The mixture A₄B₃C₂ in a one-dimensional trap, with contact forces

Four bosons A of mass 3, three bosons B of mass 3 and two bosons C of mass 1 move in ℝ, each with p²/2m + ½mx² (ħ = ω = 1). A pair at distance r has V = 0.1δ(r) for AA, V = −0.3δ(r) for AB, V = −0.3δ(r) for AC, V = 0.1δ(r) for BB, V = −0.2δ(r) for BC and V = 0.1δ(r) for CC. E is the ground-state energy.

Bounds, including those on the pairs' levels, are rounded outwards (lower ones down, upper ones up). The gap and percentages come from the printed numbers.

The total mass is 12 + 9 + 2 = 23. Post's identity makes H − 1/2 a sum of pair terms ½wp² + ½kr² + V, with k = mm′/23 and w = (m + m′)²/(23mm′). For gδ(r) the lowest level is η√(wk), where 2Γ(¾ − η/2)/Γ(¼ − η/2) = −γ and γ = g/(w³k)^¼.
pair | number | k | w | √(wk) | γ | η | level ≥
AA | 6 | 9/23 | 4/23 | 0.2609 | 0.4695 | 0.7217 | 0.1882
AB | 12 | 9/23 | 4/23 | 0.2609 | −1.4085 | −0.8906 | −0.2324
AC | 8 | 3/23 | 16/69 | 0.17391 | −1.493894 | −1.02302 | −0.1780
BB | 3 | 9/23 | 4/23 | 0.2609 | 0.4695 | 0.7217 | 0.1882
BC | 6 | 3/23 | 16/69 | 0.1739 | −0.9959 | −0.3376 | −0.0588
CC | 1 | 1/23 | 4/23 | 0.08696 | 0.8132 | 0.8401 | 0.0730
So E ≥ 0.5 + 6 × 0.1882 − 12 × 0.2324 − 8 × 0.1780 + 3 × 0.1882 − 6 × 0.0588 + 0.0730 = −2.2988.

The internal kinetic energy of A₄, B₃ and C₂ can be reshared, since any normalized mix of pᵢ − P/N, pⱼ − P′/N′ and two species' relative momentum is conjugate to r, with P and P′ their total momenta. A share s from N bosons of total mass M gives like pairs w = 4s/M, and n unlike pairs √w = Σ√(s(N − 1)²/Mn) + √((M + M′)²/23MM′n). A gives 0.119 (was 12/23) to AA, 0.674 (was 9/23) to AB and 0.207 (was 2/23) to AC; B gives 0.8 (was 12/23) to AB, 0.084 (was 9/23) to BB and 0.116 (was 2/23) to BC; C gives 0.667 (was 12/23) to AC, 0.314 (was 9/23) to BC and 0.019 (was 2/23) to CC (0.11 s to optimize).
pair | w, rounded down | √(wk) | γ | η | level ≥
AA | 0.119 × 1/3 ≥ 0.039666 | 0.1246 | 1.4225 | 0.9890 | 0.1232
AB | [√(0.674 × 1/16) + √(0.8 × 1/27) + √(49/3312)]² ≥ 0.24901 | 0.3122 | −1.07604 | −0.4342 | −0.1356
AC | [√(0.207 × 3/32) + √(0.667 × 1/16) + √(49/1104)]² ≥ 0.30708 | 0.2001 | −1.2101 | −0.6072 | −0.1216
BB | 0.084 × 4/9 ≥ 0.037333 | 0.12087 | 1.48868 | 1.00176 | 0.1210
BC | [√(0.116 × 2/27) + √(0.314 × 1/12) + √(121/2484)]² ≥ 0.22578 | 0.1716 | −1.016 | −0.3614 | −0.0621
CC | 0.019 × 2 ≥ 0.038000 | 0.04065 | 2.5445 | 1.1479 | 0.0466
Now E ≥ 0.5 + 6 × 0.1232 − 12 × 0.1356 − 8 × 0.1216 + 3 × 0.1210 − 6 × 0.0621 + 0.0466 = −1.3238.

From above take exp(−½Σar²), with a = 0.35 for AA, 0.83 for AB, 0.32 for AC, 0.35 for BB, 0.27 for BC and 0.03 for CC. A pair has ⟨r²⟩ = (1/2)R and ⟨δ⟩ = 1/√(πR), where R is its resistance in a network of conductances a. Modes within A have stiffness 4 × 0.35 + 3 × 0.83 + 2 × 0.32 = 4.53, within B have stiffness 4 × 0.83 + 3 × 0.35 + 2 × 0.27 = 4.91 and within C have stiffness 4 × 0.32 + 3 × 0.27 + 2 × 0.03 = 2.15. Energies are rounded up.
pair | R | (1/4)a(1/m + 1/m′) | (1/4)kR | ⟨V⟩ | all such pairs
AA | 2/4.53 ≈ 0.4415 | 0.0584 | 0.0432 | 0.0850 | 1.1196
AB | (3/4)/4.53 + (2/3)/4.91 + 1/10.952 ≈ 0.3926 | 0.1384 | 0.0385 | −0.2701 | −1.1184
AC | (3/4)/4.53 + (1/2)/2.15 + 1/3.953 ≈ 0.6511 | 0.1067 | 0.0213 | −0.2097 | −0.6536
BB | 2/4.91 ≈ 0.40733 | 0.0584 | 0.0399 | 0.0884 | 0.5601
BC | (2/3)/4.91 + (1/2)/2.15 + 1/3.657 ≈ 0.6418 | 0.0900 | 0.0210 | −0.1408 | −0.1788
CC | 2/2.15 ≈ 0.9302 | 0.0150 | 0.0102 | 0.0585 | 0.0837
With the centre of mass, E ≤ 0.3126.

So −1.3238 ≤ E ≤ 0.3126. The gap 1.6364 is 25% of the trial state's Σ|⟨V⟩| = 6.60, and resharing closed 37% of Post's. Gaussians of the unrounded widths overshoot the reshared levels by totals of 0.1648 for AA, 0.7506 for AB, 0.4089 for AC, 0.0906 for BB, 0.1815 for BC and 0.0323 for CC, leaving 0.0077 for the trial state's extra kinetic energy and rounding. Attraction wins, as E is below the free 4.5. Without the trap this state has internal energy −1.334 or less, so some of the atoms bind by themselves.

Changing only AB gives:
V for AB | A's share to AB | Post | reshared | upper
0.3δ(r) | 0.309 | 3.576 | 4.040 | 5.457
−0.15δ(r) | 0.476 | 0.404 | 0.889 | 1.825
−0.6δ(r) | 0.879 | −11.834 | −7.555 | −3.502